Casimir bounds for Mn₄ as a centred triangle

All 4 sites are Mn²⁺ (s = 5/2). H = Σ J Sᵢ·Sⱼ over 6 bonds (model values, cm⁻¹):
J = 6 on 2–3, 2–4, 3–4
J = 3 on 1–2, 1–3, 1–4
Bound E₀, the lowest of its 1296 energies, by splitting H into solvable pieces.

Bounds are rounded outwards (lower ones down, upper ones up). Gaps come from the printed bounds.

If H is a sum of pieces, E₀ is at least the sum of their lowest eigenvalues. S(A) sums the spins on the sites A, so S(A)² = Σ s(s+1) + 2Σ Sᵢ·Sⱼ. Two such spins of sizes a and b, coupled to c (written a ⊗ b → c), have S(A)·S(B) = [c(c+1) − a(a+1) − b(b+1)]/2. Images are under the 6 symmetries generated by (3 4) and (2 3).

Minimizing each bond, E₀ ≥ −3×3×(5/2)×(5/2 + 1) − 3×6×(5/2)×(5/2 + 1) = −236.25. That would need S₁·S(2,3,4) = −3×8.75 = −26.25, below its minimum −21.25.

A star is a site with some of its neighbours. A linear program shares the couplings among stars:
  3 S₂·S(1,3,4) ≥ −3×(5/2)×(15/2 + 1) = −63.75; likewise S₃·S(1,2,4) and S₄·S(1,2,3)
Pairs in several pieces get their full J: 2×3 = 6 on 2–3 (and pairs equivalent by symmetry). So E₀ ≥ −3×63.75 = −191.25. No weights do better: ⟨Sᵢ·Sⱼ⟩ = −85/12 on 1–2, 1–3, 1–4, 2–3, 2–4, 3–4 obeys all such inequalities at this energy. But it makes S(1,2,3,4)² = 35 + 2×(−6×85/12) = −50, below its minimum 0.

Adding triangles and tetrahedra:
  1.5 S(1,2,3,4)² ≥ 0
  1.5 S(2,3,4)² ≥ 1.5×(1/2)×(3/2) = 1.125
Pairs in several pieces get their full J: 2×3 = 6 on 2–3. Subtract the squares' s(s+1) terms, 10.5×8.75 = 91.875. So E₀ ≥ 1.125 − 91.875 = −90.75. Bicliques such as S(1,2)·S(3,4) gain nothing.

S(A)², S(B)² and S(A)·S(B) commute, so mixed pieces are solvable too, bonded or not:
  3 S₁·S(2,3,4) + 3 S(2,3,4)² is least at 5/2 ⊗ 3/2 → 1: 3×(−5.25) + 3×3.75 = −4.5
Subtract the squares' s(s+1) terms, 9×8.75 = 78.75. So E₀ ≥ −4.5 − 78.75 = −83.25.

Any state's mean energy bounds E₀ from above. A collinear state with 2, 3 down frustrates 1–4, 2–3 and gives −2×37.5 − 2×18.75 + 18.75 + 37.5 = −56.25. In a coupled state Sᵢ acts as gᵢS(A) (projection theorem), with g = 1 at first. Joining A to B adds the energy K times the product S(A)·S(B), where K = Σ J gᵢgⱼ over the bonds between them:
  S₃ with S₄, 5/2 ⊗ 5/2 → 4: product (20 − 8.75 − 8.75)/2 = 1.25, K = 6, energy 7.5; g scales by 1/2 and 1/2.
  S₂ with S(3,4), 5/2 ⊗ 4 → 3/2: product (3.75 − 8.75 − 20)/2 = −12.5, K = 2×6×(1/2) = 6, energy −75; g scales by (8.75 − 12.5)/3.75 = −1 and 2.
  S₁ with S(2,3,4), 5/2 ⊗ 3/2 → 1: product (2 − 8.75 − 3.75)/2 = −5.25, K = 3×(−1) + 2×3 = 3, energy −15.75.
So E₀ ≤ 7.5 − 75 − 15.75 = −83.25, with S = 1.

method | certified E₀ | relative gap to −83.250
6 bonds | ≥ −236.250 | 184%
+ 16 stars | ≥ −191.250 | 130%
+ 5 triangles and tetrahedra | ≥ −90.750 | 9.0%
+ 3 bicliques | ≥ −90.750 | 9.0%
1 piece as above | ≥ −83.250 | 0
SDP, ⟨O†O⟩ ≥ 0 for O linear in the spins (2 moments, <0.1 s) | ≥ −85.313 | 2.5%
SDP, O quadratic (8 moments, <0.1 s) | ≥ −83.438 | 0.23%
collinear | ≤ −56.250 | 32%
coupled | ≤ −83.250 | 0

The bounds meet: E₀ = −83.25 cm⁻¹ exactly, and the coupled state minimizes every piece of the last split at once.